Critical couplings of the tail 1/r³ with interior 3, from Birman–Schwinger traces

In the continuum in three dimensions, H = −∇² − g v(r) (ħ = 1, mass ½), with v(r) = 3 for r < 1 and v(r) = 1/r³ beyond. Bound states with ℓ = 3 appear at couplings g₁ < g₂ < …. Bound the first two from the sums Tₙ = Σⱼ gⱼ⁻ⁿ, then repeat for ℓ = 4 and for ℓ = 5.

Bounds are rounded outwards (lower ones down, upper ones up). Percentages come from the printed numbers.

At zero energy and r < 1 the radial function is r³f, with f″ + 8f′/r = −g v f and f(0) = 1, and for r > 1 the decaying radial function is h/r⁴, with h″ − 6h′/r = −g v h and h(∞) = 1. They match when the Jost function D(g) = f h + (f′h − f h′)/7, at r = 1, vanishes. In f = Σ(−g)ⁿfₙ and h = Σ(−g)ⁿhₙ, each order multiplies by v and then turns r^p into r^(p+2)/((p + 2)(p + 9)) inside, and r^(−p) into r^(2−p)/((p − 2)(p + 5)) outside. With D = Σ(−g)ⁿdₙ:

f₁ = r²/6 and h₁ = 1/(8r), so at r = 1, f₁ = 1/6, f₁′ = 1/3, h₁′ = −1/8
d₁ = 3/14 + 1/7 = 5/14 ≈ 0.3571429
f₂ = r⁴/88 and h₂ = 1/(144r²), so at r = 1, f₂ = 1/88, f₂′ = 1/22, h₂′ = −1/72
d₂ = 1/56 + 5/168 + 1/112 = 19/336 ≈ 0.05654762
f₃ = r⁶/2288 and h₃ = 1/(4320r³), so at r = 1, f₃ = 1/2288, f₃′ = 3/1144, h₃′ = −1/1440
d₃ = 1/1232 + 3/1232 + 11/6048 + 1/3024 = 359/66528 ≈ 0.005396224
d₄ = 2039/5765760, d₅ = 8891/518918400, d₆ ≈ 6.438152×10⁻⁷

Decimals are shown rounded, and later steps use unrounded values. D is the determinant Π(1 − g/gⱼ) of a positive kernel, so T₁ = d₁, T₂ = d₁T₁ − 2d₂, and so on by Newton's identities:

T₂ = 25/196 − 19/168 = 17/1176 ≈ 0.01445578
T₃ = 85/16464 − 95/4704 + 359/22176 = 157/135828 ≈ 0.001155874
T₄ = 785/1901592 − 323/395136 + 1795/931392 − 2039/1441440 = 58271/539360640 ≈ 0.0001080372
T₅ ≈ 0.00001059823, T₆ ≈ 1.057349×10⁻⁶

Positivity means Tₙ^(−1/n) < g₁ < Tₙ₋₁/Tₙ. By Bonferroni's inequalities, the first zero of D cut off at order n is a lower bound for odd n and an upper one for even n. A validated node count gives 9.9191 < g₁ < 9.9192, and brackets give each printed bound's relative error, from the middle of that interval.

n | Tₙ^(−1/n) | Tₙ₋₁/Tₙ | zero at order n
1 | 2.80 (72%) | none | 2.80 (72%)
2 | 8.31 (16%) | 24.8 (150%) | none
3 | 9.52 (4.0%) | 12.51 (26%) | 4.75 (52%)
4 | 9.80 (1.2%) | 10.70 (7.9%) | none
5 | 9.884 (0.35%) | 10.20 (2.8%) | 6.75 (32%)
6 | 9.907 (0.12%) | 10.03 (1.1%) | none

Four traces also define a 2×2 Ritz problem, (T₁ − gT₂)(T₃ − gT₄) = (T₂ − gT₃)², or g² − 96.91579g + 903.0838 = 0. Its roots G₁ ≈ 10.44364 and G₂ ≈ 86.472 give g₁ ≤ 10.45, 1.5 times closer than T₃/T₄, and g₂ ≤ 86.5. Taking G₂⁻⁴ ≈ 1.79×10⁻⁸ out of T₄ raises that trace's bound from 9.80859 to g₁ ≥ 9.80899, which removes 0.36% of its error. Taking G₁⁻³ ≈ 0.00087790 out of T₃ gives g₂ ≥ 15.3, which is 34% below the node count's g₂ ≈ 23.192.

For ℓ = 4, the divisors are (p + 2)(p + 11) and (p − 2)(p + 7), and D = f h + (f′h − f h′)/9:
f₁ = 3r²/22 and h₁ = 1/(10r), so at r = 1, f₁ = 3/22, f₁′ = 3/11, h₁′ = −1/10
d₁ = 1/6 + 1/9 = 5/18 ≈ 0.2777778
f₂ = 9r⁴/1144 and h₂ = 1/(220r²), so at r = 1, f₂ = 9/1144, f₂′ = 9/286, h₂′ = −1/110
d₂ = 1/88 + 1/55 + 1/180 = 139/3960 ≈ 0.03510101
f₃ = 3r⁶/11440 and h₃ = 1/(7920r³), so at r = 1, f₃ = 3/11440, f₃′ = 9/5720, h₃′ = −1/2640
d₃ = 1/2288 + 7/5720 + 13/14520 + 1/5940 = 9257/3397680 ≈ 0.002724506
d₄ = 60113/407721600
T₂ = 25/324 − 139/1980 = 31/4455 ≈ 0.006958474
T₃ = 31/16038 − 139/14256 + 9257/1132560 = 2042/5733585 ≈ 0.0003561472
T₄ = 1021/10320453 − 4309/17641800 + 9257/12231648 − 60113/101930400 = 17951/825636240 ≈ 0.00002174202
Then g² − 145.6499g + 2065.784 = 0, so 14.64 ≤ g₁ ≤ 16.0 and, from T₃, 20.9 ≤ g₂ ≤ 129.8.

For ℓ = 5, the divisors are (p + 2)(p + 13) and (p − 2)(p + 9), and D = f h + (f′h − f h′)/11:
f₁ = 3r²/26 and h₁ = 1/(12r), so at r = 1, f₁ = 3/26, f₁′ = 3/13, h₁′ = −1/12
d₁ = 3/22 + 1/11 = 5/22 ≈ 0.2272727
f₂ = 3r⁴/520 and h₂ = 1/(312r²), so at r = 1, f₂ = 3/520, f₂′ = 3/130, h₂′ = −1/156
d₂ = 9/1144 + 7/572 + 1/264 = 41/1716 ≈ 0.02389277
f₃ = 3r⁶/17680 and h₃ = 1/(13104r³), so at r = 1, f₃ = 3/17680, f₃′ = 9/8840, h₃′ = −1/4368
d₃ = 3/11440 + 1/1430 + 15/29744 + 1/10296 = 523/334620 ≈ 0.001562967
d₄ = 91799/1274232960
T₂ = 25/484 − 41/858 = 73/18876 ≈ 0.003867345
T₃ = 365/415272 − 205/37752 + 523/111540 = 929/6748170 ≈ 0.0001376670
T₄ = 929/29691948 − 2993/32391216 + 523/1472328 − 91799/318558240 ≈ 5.935884×10⁻⁶
Then g² − 203.9648g + 4078.898 = 0, so 20.26 ≤ g₁ ≤ 22.5 and, from T₃, 27.2 ≤ g₂ ≤ 182.

In these two cases node counts give g₁ ≈ 14.884 and 20.700, and g₂ ≈ 31.805 and 41.261, so g₂/g₁ goes from 2.34 to 2.14 and 1.99. Bargmann's 1/T₁ now falls short of g₁ by 76% and 79%, and T₂^(−1/2) by 19% and 22%. These intervals don't order the second ℓ = 3 level and the first ℓ = 5 level, which the node count puts at g ≈ 23.192 and 20.700.